The best order of 8 unequal ions on a ring

8 classical particles move on a circle of radius 1: 5 of kind A (charge q = 1), 1 of kind B (charge q = 3), 1 of kind C (charge q = 4) and 1 of kind D (charge q = 6). A pair at chord distance r adds qq′/r. Find the order in the ground state, and enclose its energy E₀.

Bounds, including the cost of other orders, are rounded outwards (lower ones down, upper ones up), and the closest rival's energy down and its slack up. Percentages come from the printed bounds.

Clusters first. Each pair is best off diametrically opposite, which gives AA 10 × 0.5, AB 5 × 1.5, AC 5 × 2, AD 5 × 3, BC 1 × 6, BD 1 × 9, CD 1 × 12. So E₀ ≥ 64.5. The sum of a triple's three such pair energies has the minimum (certified as below) AAA 1.732 (×10), AAB 3.954 (×10), AAC 5.032 (×10), AAD 7.158 (×10), ABC 10.611 (×5), ABD 14.895 (×5), ACD 18.665 (×5), BCD 30.938 (×1). Each pair lies in 6 triples, and dividing the total by 6 gives E₀ ≥ 71.75. The 70 clusters of 4, divided by 15, give 77.56. The 56 clusters of 5, divided by 20, give 82.62.

In a fixed cyclic order a pair's angle θ stays between 0 and 2π, and with r = 2 sin(θ/2) its energy has a second derivative of at least (1/8)qq′. Under shifts δ with Σqδ = 0, the pairs' Taylor terms ½ × (1/8)qq′(δ − δ′)² add up to (9/8)Σqδ², as Σq = 18. So trial angles with net torques G (per radian) bound their whole order by E ≥ E_trial − Σ (2/9)G²/q. Take AABACAAD at 0, 29.4, 72.1, 115.7, 164.8, 213.5, 243.4, 301.9 degrees. For each later particle, a row gives the distance, the pair energy and the torque on that particle, each calculated from the angles.
A₁ | 0.508, 1.970382, 3.7553 | 1.177, 2.548892, 1.7509 | 1.693, 0.590557, 0.1856 | 1.982, 2.017725, 0.1346 | 1.915, 0.522154, −0.0786 | 1.702, 0.587675, −0.1815 | 0.971, 6.178272, −5.5615
A₂ | 0.728, 4.120153, 5.2702 | 1.368, 0.73109, 0.3899 | 1.85, 2.161672, 0.4433 | 1.999, 0.50032, −0.009 | 1.913, 0.522846, −0.0799 | 1.383, 4.338313, −2.2659
B₃ | 0.743, 4.039122, 5.0493 | 1.447, 8.29222, 3.9552 | 1.888, 1.589318, 0.2783 | 1.994, 1.504333, 0.0572 | 1.814, 9.922341, −2.3029
A₄ | 0.831, 4.813626, 5.2691 | 1.507, 0.663514, 0.2894 | 1.795, 0.557014, 0.1367 | 1.997, 3.004396, −0.0814
C₅ | 0.825, 4.850724, 5.3591 | 1.267, 3.157658, 1.929 | 1.861, 12.893008, 2.5328
A₆ | 0.516, 1.938165, 3.6293 | 1.394, 4.303141, 2.2125
A₇ | 0.977, 6.139725, 5.4816
particle | G | slack
A₁ | −0.0048 | 5.1×10⁻⁶
A₂ | 0.0067 | 1.0×10⁻⁵
B₃ | −0.016 | 1.9×10⁻⁵
A₄ | 0.011 | 2.7×10⁻⁵
C₅ | −0.0187 | 1.9×10⁻⁵
A₆ | −0.0026 | 1.5×10⁻⁶
A₇ | 0.0092 | 1.9×10⁻⁵
D₈ | 0.0152 | 8.6×10⁻⁶
The rows' pair energies sum to 14.415657 + 12.374394 + 25.347334 + 9.03855 + 20.90139 + 6.241306 + 6.139725. The minimum for AABACAAD is therefore in [94.45824, 94.45836].

trial for AABACAAD | lower | upper | gap/E₀
equal spacing | 70 | 97 | 29%
equilibrium rounded to 5° | 93.76 | 94.54 | 0.83%
equilibrium rounded to 1° | 94.424 | 94.462 | 0.040%
equilibrium rounded to 0.1° | 94.45824 | 94.45836 | 0.00013%
Measured from the final upper bound, the cluster bounds leave 32%, 24%, 18% and 13%.

The closest rival, AABADAAC, taken at 0, 28.6, 70.9, 115.6, 175.2, 233.8, 263.7, 312.3, has the torques 0.001, 0.011, 0.006, −0.005, 0.03, −0.013, −0.004, −0.026, so it can't go below its energy less its slack, 94.5011 − 0.0002 = 94.5009. Certifying all 21 orders (up to rotation and reflection) at their equilibria, in interval arithmetic, took 0.05 s. The table has the lowest 14 and the highest two.
rank | order | spacings, each to the nearest degree | E, at least
1 | AABACAAD | 29, 43, 44, 49, 49, 30, 59, 58 | 94.45834
2 | AABADAAC | 29, 42, 45, 60, 59, 30, 49, 48 | 94.5011
3 | AAACABAD | 29, 28, 48, 49, 44, 45, 60, 58 | 94.5117
4 | AABAACAD | 29, 42, 42, 29, 48, 51, 61, 58 | 94.5571
5 | AAABACAD | 28, 28, 42, 43, 49, 51, 61, 57 | 94.590
6 | AAACBAAD | 29, 28, 48, 67, 43, 30, 58, 58 | 94.610
7 | AAABCAAD | 28, 28, 42, 67, 49, 30, 58, 57 | 94.633
8 | AAABADAC | 28, 27, 42, 45, 60, 61, 51, 47 | 94.652
9 | AAAACBAD | 28, 27, 28, 47, 67, 45, 60, 57 | 94.731
10 | AAACAABD | 29, 28, 48, 48, 29, 43, 79, 58 | 94.738
11 | AAABDAAC | 28, 28, 42, 78, 59, 30, 48, 47 | 94.780
12 | AAAABCAD | 28, 27, 27, 42, 67, 51, 61, 57 | 94.808
13 | AAAACABD | 28, 27, 28, 47, 49, 45, 79, 57 | 94.816
14 | AAABAACD | 28, 28, 41, 42, 29, 48, 86, 57 | 94.930
20 | AAAAABCD | 28, 27, 26, 27, 41, 67, 87, 57 | 95.256
21 | AAAAABDC | 27, 26, 26, 27, 42, 78, 86, 47 | 95.394
The first equilibrium's energy is at most 94.45835. So 94.45834 ≤ E₀ ≤ 94.45835, and the ground state is AABACAAD. Any inequivalent order costs at least 0.042 more, about 0.044% of E₀.